Sums of squares for the gap of a 6-state chain with a matrix-product ground state

On an infinite chain with the states |0⟩, |1⟩, |2⟩, |3⟩, |4⟩, |5⟩, Ω has amplitudes ⋯A(s₁)A(s₂)⋯, where
A(0) = [[0,0,0], [0,0,0], [2,0,0]]
A(1) = [[0,0,0], [2,0,0], [0,2,0]]
A(2) = [[0,1,0], [0,0,1], [0,0,0]]
A(3) = [[0,1,0], [0,0,−3], [0,0,0]]
A(4) = [[3,0,0], [0,1,0], [0,0,−2]]
A(5) = [[1,0,0], [0,1,0], [0,0,1]]
In H = Σhᵢ, each h projects 2 adjacent sites on the kernel of their density matrix in Ω. Bound the bulk gap Δ.

All bounds are rounded outwards (lower ones down, upper ones up). The percentage width comes from the printed bounds.

The entries of A(s₁)A(s₂) give the 2-site states that occur in Ω:
(1,1): 2|21⟩ + 2|31⟩ + 9|44⟩ + 3|45⟩ + 3|54⟩ + |55⟩
(1,2): |24⟩ + |25⟩ + |34⟩ + |35⟩ + 3|42⟩ + 3|43⟩ + |52⟩ + |53⟩
(1,3): |22⟩ − 3|23⟩ + |32⟩ − 3|33⟩
(2,1): 6|14⟩ + 2|15⟩ + 2|20⟩ − 6|30⟩ + 2|41⟩ + 2|51⟩
(2,2): 2|12⟩ + 2|13⟩ + 2|21⟩ − 6|31⟩ + |44⟩ + |45⟩ + |54⟩ + |55⟩
(2,3): −2|24⟩ + |25⟩ + 6|34⟩ − 3|35⟩ + |42⟩ − 3|43⟩ + |52⟩ − 3|53⟩
(3,1): 6|04⟩ + 2|05⟩ + 4|11⟩ − 4|40⟩ + 2|50⟩
(3,2): 2|02⟩ + 2|03⟩ + 2|14⟩ + 2|15⟩ − 4|41⟩ + 2|51⟩
(3,3): 2|12⟩ − 6|13⟩ + 4|44⟩ − 2|45⟩ − 2|54⟩ + |55⟩
They span 9 of 36 dimensions. Products of length 2 span all 3×3 matrices and 3 sites have exactly 9 zero-energy states. So on any longer stretch those differ only by their end indices, and Ω is the infinite chain's only one. The range of h, split into the parts P that it does not mix, is the orthogonal complement, spanned by these vectors:
P₁: |00⟩
P₂: |01⟩
P₃: |10⟩
P₄: |02⟩ − |03⟩; |15⟩ − |51⟩; |02⟩ − |15⟩ + |20⟩; |03⟩ − |14⟩ − |30⟩; |02⟩ + |03⟩ − |20⟩ + |41⟩; |02⟩ + |15⟩ + |20⟩ + |30⟩ + |41⟩
P₅: |05⟩ − |50⟩; |11⟩ + |40⟩; |04⟩ − |05⟩ − |11⟩; |05⟩ + |40⟩ + |50⟩
P₆: |45⟩ − |54⟩; |12⟩ + |13⟩ + 2|21⟩ + |31⟩ − |45⟩ − |54⟩; 3|12⟩ + |13⟩ − |21⟩ + |31⟩; |12⟩ + |31⟩ − |44⟩ + |54⟩ + 4|55⟩; 2|12⟩ − 2|13⟩ + 2|21⟩ + |31⟩ − 2|44⟩ + 2|45⟩ + 2|54⟩
P₇: |22⟩ − |32⟩; |23⟩ − |33⟩; 2|22⟩ + |23⟩ + |32⟩
P₈: |25⟩ − |52⟩; |35⟩ − |53⟩; |24⟩ + |34⟩ + |35⟩ − |42⟩; |25⟩ − |35⟩ − |42⟩ + |43⟩; |24⟩ + |25⟩ − |34⟩ − |35⟩ + |42⟩ − |43⟩; |24⟩ − 2|25⟩ + |34⟩ − |35⟩ + |43⟩ − 2|52⟩

The transfer map E(X) = ΣA(s)XA(s)ᵀ is [[10,2,0], [4,2,10], [4,4,5]] on X₁₁,X₂₂,X₃₃, [[4,−2], [4,−1]] on X₁₂,X₂₃ (likewise transposed) and −5 on X₁₃ (likewise transposed). From (x + 5)²(x − 13)(x² − 3x + 4)²(x² − 4x − 20) = 0 its top eigenvalue is λ = 13, with left eigenvector L = diag(12, 4, 5) and right R = diag(4, 6, 5). The next in modulus is 6.90, so the correlation length is 1.58.

One site has density matrix [[80,0,0,0,0,0], [0,184,0,0,0,0], [0,0,92,12,0,0], [0,0,12,252,0,0], [0,0,0,0,556,118], [0,0,0,0,118,97]]/1261. A single mode Σₓe^(ikx)(Oₓ − ⟨O⟩)Ω is orthogonal to Ω, so Δ is at most its energy f/S, where f and S are the Fourier sums over all x of ⟨O₀†HOₓ⟩ and of the connected Cₓ = ⟨O₀†Oₓ⟩. Cₓ and S come from unrounded values. The 9 best distinct bounds from the |s⟩⟨t|, with k the best multiple of π/2 or π/3 for each O:
O | ⟨O⟩ | C₀, C₁, C₂ | f | k | S | Δ ≤
|1⟩⟨0| | 0 | 80/1261, 0, −0.00300 | 0.0487 − 0.0109 cos k | π/3 | 0.0679 | 0.637
|3⟩⟨1| | 0 | 184/1261, −0.0176, 0.00676 | 0.1686 − 0.01589 cos k | π | 256/1261 | 0.909
|3⟩⟨2| | 12/1261 | 0.0729, −0.0111, 0.00160 | 0.0656 − 0.00431 cos k | π | 0.0999 | 0.700
|3⟩⟨3| | 0.200 | 0.160, −0.00700, 0.000944 | 0.1408 − 0.02700 cos k | 0 | 0.1463 | 0.778
|4⟩⟨0| | 0 | 80/1261, −0.0293, 0.0113 | 0.03560 − 0.01423 cos k | π | 200/1261 | 0.315
|4⟩⟨1| | 0 | 184/1261, −48/16393, −0.00518 | 0.1356 − 0.004003 cos k | π/2 | 0.1560 | 0.870
|4⟩⟨2| | 0 | 92/1261, 0.0107, 0.00807 | 0.06625 − 0.004250 cos k | 0 | 0.1141 | 0.544
|4⟩⟨4| | 0.441 | 0.247, 0.0686, 0.0259 | 0.232 − 0.00591 cos k | 0 | 0.502 | 0.451
|4⟩⟨5| | 0.0936 | 0.0682, 0.0252, 0.0118 | 0.0567 + 0.00914 cos k | 0 | 0.170 | 0.388
Optimizing a plane wave of one tensor B that replaces the A's on 1, 2 sites (45, 270 parameters, 0.3 s) gives Δ ≤ 0.106, 0.0977 at k = 0.

Lower bounds. Let εₘ be the least nonzero level of m consecutive terms with open ends. Terms more than 1 apart commute, so their products are ≥ 0, and ‖h‖ ≤ 1. Squaring the block and adding its translates, as Knabe did, then gives Δ ≥ (mεₘ − 1)/(m − 1), which no length below makes positive. More flexibly, a semidefinite program makes Σᵢⱼhᵢhⱼ/(m − |i − j|) − γΣhᵢ/m + Y⊗1 − 1⊗Y ≥ 0 on the block, where Y acts on the excited states of m − 1 terms, within each class of strings that they connect. Over all translates Y cancels and only distant products are missing, so H² ≥ γH and Δ ≥ γ.
m | largest matrix | εₘ ≥ | unknowns in Y | γ | seconds
2 | 44 | 0.0791 | 76 | fails (≈ −0.25) | 0.2
3 | 232 | 0.0933 | 3254 | 0.0850 | 19

What mattered at m = 3. Each version of that inequality is limited by a worst block state (uncertified), whose products at distance 0, 1, … add up to about the best γ, in units of its energy. With Y = 0 it has 17, 53, 30% of its energy on successive terms, whereas Y forces equal shares.
version | % of its energy in the leading parts of h | products by distance | γ
Y = 0 | P₆: 64, P₄: 22, P₈: 11, P₇: 3 | 1.000, −1.382, 0.085 | none
no products beyond distance 1 | P₆: 34, P₈: 31, P₄: 24, P₇: 7, the rest: 4 | 1.000, −1.077 | none
full | P₄: 35, P₆: 30, P₅: 22, P₈: 12, the rest: 1 | 1.0000, −0.9633, 0.0484 | 0.0850
The best trial state puts ≈0, <1, <1, 36, 26, 27, <1, 11% of its energy in P₁, P₂, P₃, P₄, P₅, P₆, P₇, P₈.

So 0.0850 ≤ Δ ≤ 0.0977, a width of 13% of the upper bound. A ring of 5 sites has gap 0.0962 (uncertified).